Two-electron density-matrix bounds for the phosphaethynolate ion (PCO⁻), (16e, 12o)

The model geometry is linear, with these bond lengths in Å: C–O 1.20; C–P 1.62. H is the Coulomb Hamiltonian of 16 electrons in the 12 natural orbitals of a ¹A₁ CASSCF/cc-pVTZ solution, with 7 inner orbitals (5 a₁, 1 b₁, 1 b₂) kept full. This finite model is defined by its integrals in double precision, and its lower bounds say nothing about the continuum.

Orbitals (C2v labels; main atomic weights):
1 (a₁): σ on O; O 2s 83%
2 (a₁): mainly s (σ); P 3s 79%
3 (a₁): σ(C–O, C–P); O 2p 41%, C 2s 37%
4 (b₁), 5 (b₂): π(C–O, C–P); C 2p 45%, P 3p 33%
6 (a₁): σ(C–O, C–P); C 2p 37%, P 3p 29%, O 2p 26%
7 (b₁), 8 (b₂): nonbonding π; O 2p 59%, P 3p 40%
9 (b₁), 10 (b₂): π*(C–O, C–P); C 2p 53%, P 3p 24%
11 (a₁): σ*(C–O, C–P); C 2s 45%, P 3p 29%
12 (a₁): σ*(C–O, C–P); C 2p 42%, P 3p 21%, O 2p 11%

The determinant Φ with occupations |222222220000⟩ lies at −453.5212 hartree. E is H's lowest singlet eigenvalue, in millihartree (mEh) from there, and −E will be called the correlation energy. How closely does each positivity condition bound E, and what does it forbid?

Energy bounds are rounded outwards (lower ones down, upper ones up). The gaps and percentages that follow come from the printed numbers, and are rounded down where marked ≥.

⟨H⟩ is linear in the one- and two-electron density matrices (the moments), so its minimum under conditions that every state obeys is a lower bound, here certified in interval arithmetic. The minimizing moments are called the optimum. With annihilators a, occupations n = a†a and their total N, ⟨B†B⟩ ≥ 0 for any linear combination B of monomials aa (D), a†a† (Q) or a†a (G). For aaa (T1) or a†aa (T2), the three-electron terms cancel in ⟨B†B + BB†⟩ ≥ 0. The moments are spin-invariant, and obey the sum rules ⟨X(N − 16)⟩ = ⟨XS_z⟩ = 0 for X = 1 or a†a. So the 16 electrons form 36 singlet and 84 triplet pairs, and the 8 holes 10 and 18. The 1,599 distinct moments fill blocks of these sizes.
operators | A₁ | A₂ | B₁ | B₂
D, Q, spin 0 | 33 | 9 | 18 | 18
D, Q, spin 1 | 21 | 9 | 18 | 18
G, spin 0 | 54 | 18 | 36 | 36
G, spin 1 | 54 | 18 | 36 | 36
T1, spin 1/2 | 178 | 108 | 143 | 143
T1, spin 3/2 | 56 | 54 | 55 | 55
T2, spin 1/2 | 540 | 324 | 432 | 432
T2, spin 3/2 | 234 | 162 | 198 | 198

H couples Φ by V = 183 mEh to a function with occupations |222222111100⟩ that lies Δ = 1047 above it, so those two alone reach about Δ/2 − √(V² + Δ²/4) = −31. Full CI (18,153 ¹A₁ functions) gives a state Ψ with the leading weights |222222220000⟩ 0.910, |222222111100⟩ 0.017, |222222022000⟩ 0.0073, |222222200200⟩ 0.0073, |222112221100⟩ 0.0060, |222221121010⟩ 0.0047 and occupations 1.998, 1.997, 1.980, 1.974, 1.974, 1.972, 1.956, 1.956, 0.070, 0.070, 0.031, 0.019. Ψ proves E ≤ −159.869 and is numerically exact, so a lower bound's gap to that is its own slack. Among cheaper upper bounds, CISD (173 functions) gives −142.5, CISDT (1,093 functions) gives −151.1 and CISDTQ (4,305 functions) gives −158.88.

In the ladder, Pauli caps each spin orbital at one electron. An eigenvalue is the least value of a condition's mean square over B with coefficients of norm 1, and the last column has those below −10⁻⁵ of the next two conditions, at each optimum.
conditions | E ≥ | gap | gap over −E | seconds | eigenvalues
D | −26727 | 26567.131 | 16618% | 1.6 | Q −6.9, G −55
D+Pauli | −20142 | 19982.131 | 12499% | 1.5 | Q −1.0, G −14
DQ | −1101 | 941.131 | 589% | 1.4 | G −1.7, T1 −0.38
DG | −222.8 | 62.931 | 39% | 1.9 | Q −0.090, T1 −0.080
DQG | −181.3 | 21.431 | 13% | 2.1 | T1 −0.0057, T2 −0.0092
DQG+T1 | −175.88 | 16.011 | 10% | 5.0 | T2 −0.0074
DQG+T2 | −160.949 | 1.080 | 0.68% | 50 | –
DQG+T1+T2 | −160.949 | 1.080 | 0.68% | 53 | –

D alone lets orbital 2 [mainly s (σ)] hold 7.69 electrons, and Pauli closes 25% of the D gap.

The D+Pauli optimum violates Q, for example on orbital 2 [mainly s (σ)]. For B = a†₂↑a†₂↓, B†B = (1−n₂↑)(1−n₂↓) = 1 − n₂↑ − n₂↓ + n₂↑n₂↓ has the mean 0.001 in Ψ, but −0.988 in that optimum. In all, Q closes 95% of the D+Pauli gap. Imposing this inequality alone gives E ≥ −19564, or 3.0% of the gain from Q.

The DQ optimum violates G, for example on orbitals 4, 5 [π(C–O, C–P)] and 9, 10 [π*(C–O, C–P)]. Take B₁ = a†₄↑a₉↑ and B₂ = a†₅↓a₁₀↓.
rounded mean of | Ψ | DQ
B₁†B₁ = (1−n₄↑)n₉↑ = n₉↑ − n₄↑n₉↑ | 0.012 | −0.035
B₂†B₂ = (1−n₅↓)n₁₀↓ = n₁₀↓ − n₅↓n₁₀↓ | 0.012 | −0.035
B₁†B₂ = a†₉↑a₄↑a†₅↓a₁₀↓ = −a†₅↓a†₉↑a₁₀↓a₄↑ | 0.007 | −0.262
The last column's −0.035 for B₁ is already impossible, and the cross term makes it worse. For B = B₁ + B₂, ⟨B†B⟩ = −0.035 − 0.035 − 2×0.262 = −0.594, against 0.038 in Ψ. In all, G closes 98% of the DQ gap. Imposing this 2×2 block alone gives E ≥ −1095, or 0.7% of the gain from G. All of G on these 4 orbitals gives E ≥ −1073, or 3.0% of that gain.

The DG optimum violates Q, for example on orbitals 7, 8 [nonbonding π]. For B = a†₇↑a†₈↑, B†B = (1−n₇↑)(1−n₈↑) = 1 − n₇↑ − n₈↑ + n₇↑n₈↑ has the mean 0.005 in Ψ, but −0.014 in that optimum. In all, Q closes 66% of the DG gap. Imposing this inequality alone gives E ≥ −222.0, or 1.9% of the gain from Q. All of Q on these 2 orbitals gives E ≥ −222.0, or 1.9% of that gain.

The DQG optimum violates T1, for example on orbitals 6 [σ(C–O, C–P)] and 11, 12 [σ*(C–O, C–P)]. Take B₁ = a₁₂↑a₁₁↓a₁₁↑ and B₂ = a₁₂↑a₆↓a₆↑ (braces are anticommutators).
rounded mean of | Ψ | DQG
{B₁†, B₁} = n₁₁↑n₁₁↓n₁₂↑ + (1−n₁₁↑)(1−n₁₁↓)(1−n₁₂↑) = 1 − n₁₁↑ − n₁₁↓ − n₁₂↑ + n₁₁↑n₁₁↓ + n₁₁↑n₁₂↑ + n₁₁↓n₁₂↑ | 0.9650 | 0.9675
{B₂†, B₂} = n₆↑n₆↓n₁₂↑ + (1−n₆↑)(1−n₆↓)(1−n₁₂↑) | 0.0038 | 0.0006
{B₁†, B₂} = [n₁₂↑ + (1−n₁₂↑)]a†₁₁↑a†₁₁↓a₆↓a₆↑ = a†₁₁↑a†₁₁↓a₆↓a₆↑ | −0.0334 | −0.0473
In the last column the cross term's size exceeds the Cauchy–Schwarz limit √(0.9675×0.0006) = 0.0241. For B = B₁ + 14B₂, ⟨B†B + BB†⟩ = 0.9675 + 196×0.0006 − 28×0.0473 = −0.2393, against 0.7746 in Ψ. In all, T1 closes 25% of the DQG gap. Imposing this 2×2 block alone gains next to nothing. All of T1 on these 3 orbitals gains next to nothing.

The DQG optimum violates T2, for example on orbitals 6 [σ(C–O, C–P)] and 11, 12 [σ*(C–O, C–P)]. Take B₁ = a†₆↓a₁₂↑a₁₁↑ and B₂ = a†₁₁↓a₁₂↑a₆↑.
rounded mean of | Ψ | DQG
{B₁†, B₁} = (1−n₆↓)n₁₁↑n₁₂↑ + n₆↓(1−n₁₁↑)(1−n₁₂↑) = n₆↓ − n₆↓n₁₁↑ − n₆↓n₁₂↑ + n₁₁↑n₁₂↑ | 0.9656 | 0.9696
{B₂†, B₂} = n₆↑(1−n₁₁↓)n₁₂↑ + (1−n₆↑)n₁₁↓(1−n₁₂↑) | 0.0033 | 0.0001
{B₁†, B₂} = −[n₁₂↑ + (1−n₁₂↑)]a†₁₁↑a†₁₁↓a₆↓a₆↑ = −a†₁₁↑a†₁₁↓a₆↓a₆↑ | 0.0334 | 0.0473
In the last column the cross term's size exceeds the Cauchy–Schwarz limit √(0.9696×0.0001) = 0.0098. For B = B₁ − 13B₂, ⟨B†B + BB†⟩ = 0.9696 + 169×0.0001 − 26×0.0473 = −0.2433, against 0.6549 in Ψ. In all, T2 closes 95% of the DQG gap. Imposing this 2×2 block alone gains next to nothing. All of T2 on these 3 orbitals gains next to nothing.

The DQG+T1 optimum violates T2, for example on orbitals 7, 8 [nonbonding π] and 9, 10 [π*(C–O, C–P)]. Take B₁ = a†₈↓a₁₀↑a₇↑, B₂ = a†₈↓a₉↑a₈↑ and B₃ = a†₇↓a₉↑a₇↑.
rounded mean of | Ψ | DQG+T1
{B₁†, B₁} = n₇↑(1−n₈↓)n₁₀↑ + (1−n₇↑)n₈↓(1−n₁₀↑) = n₈↓ − n₇↑n₈↓ + n₇↑n₁₀↑ − n₈↓n₁₀↑ | 0.0197 | 0.0247
{B₂†, B₂} = n₈↑(1−n₈↓)n₉↑ + (1−n₈↑)n₈↓(1−n₉↑) | 0.0146 | 0.0165
{B₃†, B₃} = n₇↑(1−n₇↓)n₉↑ + (1−n₇↑)n₇↓(1−n₉↑) | 0.0013 | 0.0015
{B₁†, B₂} = [(1−n₈↓) + n₈↓]a†₇↑a†₁₀↑a₉↑a₈↑ = a†₇↑a†₁₀↑a₉↑a₈↑ | 0.0158 | 0.0195
{B₁†, B₃} = −[n₇↑ + (1−n₇↑)]a†₇↓a†₁₀↑a₉↑a₈↓ = −a†₇↓a†₁₀↑a₉↑a₈↓ | −0.0020 | −0.0041
{B₂†, B₃} = [n₉↑ + (1−n₉↑)]a†₇↓a†₈↑a₈↓a₇↑ = a†₇↓a†₈↑a₈↓a₇↑ | −0.0015 | −0.0051
For B = B₁ − 2B₂ − 2B₃, the last column gives ⟨B†B + BB†⟩ = 0.0247 + 4×0.0165 + 4×0.0015 − 4×0.0195 + 4×0.0041 − 8×0.0051 = −0.0057, against 0.0161 in Ψ. In all, T2 closes 93% of the DQG+T1 gap. Imposing this 3×3 block alone gives E ≥ −175.86, or 0.1% of the gain from T2. All of T2 on these 4 orbitals gives E ≥ −175.74, or 0.9% of that gain.

The optima's moments, here and above, are uncertified. In this selection, n with no arrow counts both spins, and S is an orbital's spin.
rounded mean of | Ψ | DQG+T1+T2 | DQG+T1 | DQG | DQ
n₁ | 1.998 | 1.998 | 1.997 | 1.998 | 1.855
n₂ | 1.997 | 1.997 | 1.995 | 1.996 | 1.862
n₃ | 1.980 | 1.979 | 1.977 | 1.973 | 1.603
n₄, n₅ | 1.974 | 1.974 | 1.968 | 1.968 | 1.568
n₆ | 1.972 | 1.971 | 1.971 | 1.969 | 1.475
n₇, n₈ | 1.956 | 1.956 | 1.949 | 1.948 | 1.607
n₉, n₁₀ | 0.070 | 0.072 | 0.083 | 0.084 | 0.872
n₁₁ | 0.031 | 0.032 | 0.038 | 0.040 | 0.724
n₁₂ | 0.019 | 0.019 | 0.022 | 0.024 | 0.387
a†₉↑a†₉↓a₇↓a₇↑ | −0.085 | −0.086 | −0.097 | −0.097 | −0.165
a†₉↑a†₉↓a₄↓a₄↑ | −0.062 | −0.063 | −0.074 | −0.074 | −0.117
a†₁₂↑a†₁₂↓a₆↓a₆↑ | −0.039 | −0.040 | −0.046 | −0.061 | −0.086
S₇·S₉ | −0.018 | −0.018 | −0.017 | −0.018 | 0.068
S₄·S₉ | −0.009 | −0.009 | −0.008 | −0.008 | 0.163

So −160.949 ≤ E ≤ −159.869. CISD provably holds at least 142.5/181.3 ≥ 78.5% of the correlation energy by DQG, and 142.5/160.949 ≥ 88.5% by DQG+T1+T2.